Moment hierarchy for the spin-1/2 XY model on the anisotropic kagome lattice, J = (1, −1)

Spins 1/2 with Pauli matrices X, Y, Z sit on the infinite anisotropic kagome lattice. Its 2D cell has three sites (A, B1, B2), and B1(0,1) is B1 shifted by (0,1) cells. Each cell's six bonds form two symmetry classes:
class 1, J₁ = 1: A–B1, A–B1(0,1), A–B2, A–B2(−1,1) (making a connected net)
class 2, J₂ = −1: B1–B2, B1–B2(−1,0) (making chains)
H = Σ J (XᵢXⱼ + YᵢYⱼ) counts each bond once. Bound the ground-state energy per site, e.

Bounds and proved ranges are rounded outwards (lower ends down, upper ends up). Gaps and percentages come from the printed numbers.

Let t₁, t₂ be the means of ⟨XX + YY⟩ over each class. Then e = (4/3)t₁ − (2/3)t₂. Averaged over spin rotations about z, a bond has ⟨XX⟩ = ⟨YY⟩ = t/2. Squares give a first bound. Products are symmetrized, so that anticommuting strings cancel, and a string outside H is bounded by ±1.
Call A site 0 and B1, B2, B1(0,1), B2(−1,1) sites 1 to 4, with T₁ = X₀X₁+X₀X₂+X₀X₃+X₀X₄+Y₀Y₁+Y₀Y₂+Y₀Y₃+Y₀Y₄. For V = 6.2 + T₁,
  0 ≤ V² = 38.44 + 12.4 T₁ + T₁².
On average T₁ = 4t₁ and T₁² ≤ 32 + 4t₂, so 49.6 t₁ + 4t₂ ≥ −70.44.
Call B1 site 0 and A, A(0,−1), B2, B2(−1,0) sites 1 to 4, with T₁ = X₀X₁+X₀X₂+Y₀Y₁+Y₀Y₂ and T₂ = X₀X₃+X₀X₄+Y₀Y₃+Y₀Y₄. For V = −6.2 − T₁ + T₂,
  0 ≤ V² = 38.44 + 12.4 T₁ − 12.4 T₂ + T₁² − 2T₁T₂ + T₂².
On average T₁ = 2t₁, T₂ = 2t₂, T₁² ≤ 12, T₁T₂ ≥ −4 + 2t₁ and T₂² ≤ 12, so 20.8 t₁ − 24.8 t₂ ≥ −70.44.
Multiplying by 0.01462 and 0.02924 and adding gives e ≥ −3.0895 + R, with the remainder R = −0.00002 t₁ + 0.000006 t₂ (rounded away from zero). Since t₁ ≤ 2 and t₂ ≥ −2, R ≥ −0.00006. So e ≥ −3.0896.

Any state bounds e from above. These repeat a unit along the given cell vectors, perhaps with commuting or disjoint gates on top, so that interval arithmetic can evaluate them on the infinite lattice.
optimized unit | repeated by | e ≤
three unentangled spins | (1,0) (0,1) | −2 + 10⁻⁶
three spins with 6 commuting gates exp(−iθSᶻSᶻ), one a bond, in local axes | (1,0) (0,1) | −2.1861
one 12-site cluster | (2,0) (0,2) | −2.1530
one 12-site cluster joined by two 4-site gates | (2,0) (0,2) | −2.2018

The matrix ⟨P†Q⟩ over any list of operators is positive semidefinite in every state. A ground state averaged over symmetries keeps its energy, so entries can be equated under translations and 4 point operations, and many vanish or coincide by spin symmetries and time reversal. Optimizing over the remaining entries, or moments, is a semidefinite program, whose dual certificate is verified in interval arithmetic. Lists are centred on A and B1, with 1 included, and reach is the sum of an operator's sites' distances from the centre, in bonds. For example, with A, B1, B2, B1(0,1) as sites 0 to 3, the matrix's real part includes
P \ Q | X₀ | X₁ | X₂ | iZ₀Y₂ | iZ₀Y₃
X₀ | 1 | (1/2)t₁ | (1/2)t₁ | (1/2)t₁ | (1/2)t₁
X₁ | (1/2)t₁ | 1 | (1/2)t₂ | 0 | 0
X₂ | (1/2)t₁ | (1/2)t₂ | 1 | −⟨Z₀Z₂⟩ | 0
iZ₀Y₂ | (1/2)t₁ | 0 | −⟨Z₀Z₂⟩ | 1 | ⟨Y₂Y₃⟩
iZ₀Y₃ | (1/2)t₁ | 0 | 0 | ⟨Y₂Y₃⟩ | 1

rung | operators added (how many at each centre) | moments | e ≥ | relative gap to −2.2018 | uncertified t₁, t₂ | seconds
1 | X, Y, Z to reach 1 (15+15); H's own bond strings to reach 1 (8+8) | 14 | −2.5616 | 16% | −1.28, 1.28 | <0.1
2 | X, Y, Z to reach 3 (81+81); H's own bond strings to reach 4 (36+36) | 200 | −2.5616 | 16% | −1.28, 1.28 | <0.1
3 | other Pauli strings on bonds to reach 3 (98+98) | 490 | −2.2873 | 3.9% | −1.14, 1.14 | 0.3
4 | products of spins two steps apart to reach 2 (108+108) | 992 | −2.2736 | 3.3% | −1.14, 1.14 | 0.9
5 | three-spin products to reach 2 (162+162) | 1294 | −2.2562 | 2.5% | −1.13, 1.13 | 2
6 | X, Y, Z to reach 7 (375+375); H's own bond strings to reach 5 (68+68); other Pauli strings on bonds to reach 4 (126+126); three-spin products to reach 3 (378+378) | 6845 | −2.2345 | 1.5% | −1.12, 1.12 | 66
Three-spin products live on connected triples.

Starting from rung 5's −2.2562, each group of operators is either dropped or extended by one shell, and the extensions' gains were used to choose rung 6:
operators | e ≥ if dropped | next reach (how many) | moments | e ≥ if extended
X, Y, Z | −2.2898 | 4 (135+135) | 2078 | −2.2492
H's own bond strings | −2.2564 | 5 (68+68) | 1631 | −2.2561
other Pauli strings on bonds | −2.2774 | 4 (126+126) | 1538 | −2.2561
products of spins two steps apart | −2.2574 | 3 (180+180) | 2057 | −2.2557
three-spin products | −2.2736 | 3 (378+378) | 1624 | −2.2538
Dropping X, Y, Z costs most, 0.0336 or 62% of that rung's gap. Of the extensions that were run, that of X, Y, Z gains most, 0.007 or 13% of that rung's gap. Adding products of spins two steps apart gained 0.0137 at first, but only 0.0012 of that is lost by dropping them now.

Rung 6 raises the −3.0896 worked out above to −2.2345, with a separate certificate that isn't printed. So −2.2345 ≤ e ≤ −2.2018, which is 0.2018 to 0.2345 below the unentangled state's −2. Quantum Monte Carlo on 972 sites at temperature 1/10 gives an uncertified −2.2156 ± 0.0008, 58% of the way from the lower bound to the upper. Minimizing and maximizing a mean under rung 5 and e ≤ −2.2018 bounds it too.
symmetry-averaged mean | rung 6, uncertified | best trial state | proved range
t₁ | −1.117 | −1.101 | −1.160 to −1.038
t₂ | 1.117 | 1.100 | 0.983 to 1.225
XX on A–B1(1,0) (2 steps) | −0.451 | not run | −0.534 to −0.355
XX on A–A(0,1) (2 steps) | 0.449 | not run | 0.328 to 0.544
XX on A–A(1,0) (3 steps) | 0.434 | not run | 0.171 to 0.620
XX on A–B1(−1,0) (3 steps) | −0.424 | not run | −0.570 to −0.215
XX on A–A(1,1) (4 steps) | 0.424 | not run | not run

At other values of J₂, rung 5 and a state with commuting gates, its repeating unit and angles chosen afresh for each row, give these bounds, beside the rung's uncertified means:
J₂ | e ≥ | e ≤ | relative gap | t₁ | t₂ | XX on A–B1(1,0)
−1.75 | −2.8347 | −2.7435 | 3.3% | −1.09 | 1.18 | −0.47
−1.5 | −2.6392 | −2.5556 | 3.3% | −1.10 | 1.17 | −0.47
−1.25 | −2.4461 | −2.3697 | 3.2% | −1.12 | 1.15 | −0.46
−0.75 | −2.0704 | −2.0056 | 3.2% | −1.14 | 1.10 | −0.45
−0.5 | −1.8896 | −1.8289 | 3.3% | −1.15 | 1.07 | −0.45
0 | −1.5465 | −1.4948 | 3.5% | −1.16 | 0.98 | −0.42